Elementary eigenfunctions of FB¹³⁺ at E = −2

An electron in ℝ³ has H = −½Δ − 9/r_A − 5/r_B in atomic units, with A and B fixed R apart. In ξ = (r_A+r_B)/R and η = (r_B−r_A)/R, some eigenfunctions are an exponential times a polynomial. At which distances does that happen for axial angular momentum 1 and energy −2? Which levels are these, and what bounds follow at other R?

Bounds are rounded outwards (lower ones down, upper ones up). Slacks come from the printed bounds.

Put p = R and ψ = (x+iy)f(ξ)g(η), with AB along z. Then 2r_Ar_B(H + 2) acts on fg as X + Y, where
X = −(ξ²−1)∂² − 4ξ∂ + p²(ξ²−1) − 14pξ and Y = −(1−η²)∂² + 4η∂ + p²(1−η²) − 4pη,
the last coefficients being R times the charges' sum 14 and difference 4. A solution needs Xf = αf and Yg = −αg. With s = ξ − 1, X acts as follows on the powers of s that multiply e^(−ps):
1 → −10p − 10ps,
s → −4 + (−6p − 4)s − 8ps²,
s² → −12s + (−2p − 10)s² − 6ps³,
s³ → −24s² + (2p − 18)s³ − 4ps⁴,
s⁴ → −40s³ + (6p − 28)s⁴ − 2ps⁵,
s⁵ → −60s⁴ + (10p − 40)s⁵.
So it keeps polynomials of degree 5. In w = −η − 1, −Y has the same form, and keeps those of degree 0:
1 → 0.

The constant forces α = 0. The leading minors of minus the 6×6 tridiagonal matrix are
10p,
60p²,
120p³ − 360p²,
−240p⁴ − 5760p³ − 6480p²,
1440p⁵ + 8640p⁴ − 64800p³ − 181440p²,
−14400p⁶ + 1684800p⁴ − 7257600p².
The last vanishes, for p ≠ 0, exactly when p⁴ − 117p² + 504 = 0. That has 2 positive roots. The zeros of f on ξ > 1 and of g on |η| < 1 then say which level it is, by Sturm's theorem, and it is named after its united-atom limit.

p ≈ 2.116, R₀ in [2.1164, 2.1165], α = 0: f ≈ (ξ+0.75)(ξ−1.26)(ξ−1.86)(ξ−2.81)(ξ−4.28)e^(−pξ) has 4 nodes and g ≈ e^(pη) has no node, so this is 6pπ.
p ≈ 10.61, R₀ in [10.607, 10.608], α = 0: f ≈ (ξ+0.95)(ξ+0.81)(ξ−1.05)(ξ−1.18)(ξ−1.42)e^(−pξ) has 3 nodes and g ≈ e^(pη) has no node, so this is 5pπ.

By the virial theorem the product RE falls along a level as R grows. So (−2)R₀/R is a lower bound at every R < R₀, and an upper bound at every R > R₀. Here it is beside enclosures from long Laguerre and Legendre series with proved tails, the slack being its distance from their nearer end:
level | R | bound | enclosure | slack/(−E)
6pπ | 2 | E ≥ −2.117 | [−2.022, −2.021] | 4.7%
6pπ | 2.2 | E ≤ −1.924 | [−1.986, −1.985] | 3.1%
5pπ | 10 | E ≥ −2.122 | [−2.019, −2.018] | 5.1%
5pπ | 11 | E ≤ −1.928 | [−1.989, −1.988] | 3.0%